Bounds on the spread of a π₂ hole in benzamide

Benzamide, C₇H₇NO, has the SMILES NC(=O)c1ccccc1, whose order numbers its heavy atoms. It is held planar, with these (y, z) in Å: N1 (−0.93, −2.65), C2 (0.25, −1.95), O3 (1.33, −2.54), C4 (0.16, −0.45), C5 (−1.03, 0.28), C6 (−1.01, 1.68), C7 (0.21, 2.36), C8 (1.41, 1.64), C9 (1.38, 0.24), H on N1 (−0.87, −3.66), H on N1 (−1.84, −2.22). The other hydrogens lie on the outer bisectors, with C–H = 1.09 Å. Ĥ is the Coulomb Hamiltonian of 8 of its 10 valence π electrons (56 electrons in all are frozen) in 8 orbitals: π₂² π₃² π₄² π₅² of Hartree–Fock (RHF) in 6-31G, and the 4 virtual π combinations closest to the STO-3G space. Its rounded integrals define a finite-basis problem, not the continuum one. Energies are in eV, with totals counted from E(RHF) = −398.332 Eh. The Fock levels are π₂ −13.77, π₃ −11.07 (59% on N1), π₄ −9.58, π₅ −9.40 (32% each on C6 and C9), π₆ 4.56 (21% on C7), π₇ 5.98, π₈ 8.39 (37% on C2) and π₉ 12.47 (21% on C4). Percentages are uncertified weights of orbitals on atoms and, below, of vectors in excitations i → a of the RHF determinant (only the largest are listed).

ψ is the lowest of 1764 ¹A′ states (in Cs). An electron is suddenly removed from π₂. Bound the probability F(t) that the ion is left less than t above ψ, from k Lanczos steps on the normalized hole state. Their diagonal and off-diagonal elements a_k and b_k are fixed by its first 2k energy moments (ψ comes from an untimed, verified diagonalization). Bounds are rounded outwards. Widths are taken from the printed bounds; other table entries, intermediate steps and diagnostics use unrounded values.

The π₂ spin orbital has occupation 0.9842, and its hole spreads over 2352 ²A″ states with mean a₁ = 14.044, against Koopmans' 13.77. The variance, b₁² = 3.008², is 20% π₄ π₅ → π₆, 13% π₄² → π₇ and 12% π₅² → π₇. By Cantelli, F(10) ≤ 3.008²/(3.008² + 4.044²) ≈ 0.357 and F(22) ≥ 7.956²/(3.008² + 7.956²) ≈ 0.874.

With a₂ = 20.328 and b₂ = 5.257, the orthonormal polynomials at t = 16 are p₁ = 1.956/3.008 = 0.6503 and p₂ = (−4.328×0.6503 − 3.008)/5.257 = −1.1076. So a line at 16 can hold at most 1/(1 + 0.6503² + 1.1076²) ≈ 0.378. It does so when the Lanczos matrix is extended to 3×3 with the diagonal element 16 − 5.257×0.6503/(−1.1076) ≈ 19.1, which gives the rounded weights 0.5830 at 12, 0.3773 at 16 and 0.0397 at 25.5. By the Chebyshev–Markov–Stieltjes inequalities, its weight below t, without and with that line, encloses the true one: F(16) is in [0.582, 0.961]. No gap is needed.

The chain goes on with (a, b) = (30.1, 7.7), (37.2, 13.0), …, and 32 steps take 170 ms. The table bounds F(t), and its last row the most that any cell of a fine partition of the energy axis can hold:
t | k = 1 | k = 2 | k = 4 | k = 8 | k = 16 | k = 32
10 | [0, 0.357] | [0, 0.142] | [0, 0.011] | [0, 0.002] | [0, 0.001] | [0, 0.001]
12 | [0, 0.685] | [0, 0.584] | [0, 0.290] | [0, 0.115] | [0, 0.003] | [0, 0.001]
13 | [0, 0.893] | [0, 0.888] | [0.277, 0.807] | [0.545, 0.783] | [0.766, 0.771] | [0.770, 0.771]
14 | [0, 1] | [0.167, 0.933] | [0.644, 0.817] | [0.723, 0.790] | [0.769, 0.772] | [0.770, 0.771]
15 | [0.091, 1] | [0.421, 0.949] | [0.715, 0.831] | [0.747, 0.800] | [0.770, 0.773] | [0.770, 0.771]
16 | [0.297, 1] | [0.582, 0.961] | [0.741, 0.854] | [0.756, 0.820] | [0.770, 0.775] | [0.770, 0.773]
18 | [0.633, 1] | [0.737, 0.984] | [0.765, 0.952] | [0.768, 0.940] | [0.770, 0.913] | [0.772, 0.874]
22 | [0.874, 1] | [0.875, 1] | [0.940, 0.997] | [0.951, 0.995] | [0.958, 0.992] | [0.965, 0.986]
any one line | ≤ 1 | ≤ 0.90 | ≤ 0.80 | ≤ 0.78 | ≤ 0.78 | ≤ 0.77

Diagonalization (uncertified) finds the main lines 0.77 at 12.52 (72% π₂ hole), 0.16 at 18.21 (15% π₄ π₅ → π₆), 0.0064 at 19.79 (14% π₂ π₃ → π₆) and 0.0073 at 21.87 (15% π₃ π₄ π₅ → π₆ π₇). The widest interval left, at t = 18, is 0.21 eV from the line at 18.21. By k = 32, at least 23% of the π₂ hole is provably outside its strongest line.

For each hole, the same bounds on F at a window's two ends bound the weight in it:
hole | occupation | a₁ | b₁ | k | heaviest Ritz line | window | weight in it
π₂ | 0.984 | 14.04 | 3.01 | 32 | 0.770 at 12.52 | 11 to 15 | [0.769, 0.771]
π₃ | 0.988 | 11.43 | 2.58 | 32 | 0.902 at 10.67 | 9 to 13 | [0.904, 0.906]
π₄ | 0.961 | 10.24 | 2.91 | 32 | 0.911 at 9.56 | 8 to 12 | [0.944, 0.945]
π₅ | 0.960 | 10.08 | 2.86 | 32 | 0.910 at 9.41 | 7 to 11 | [0.945, 0.947]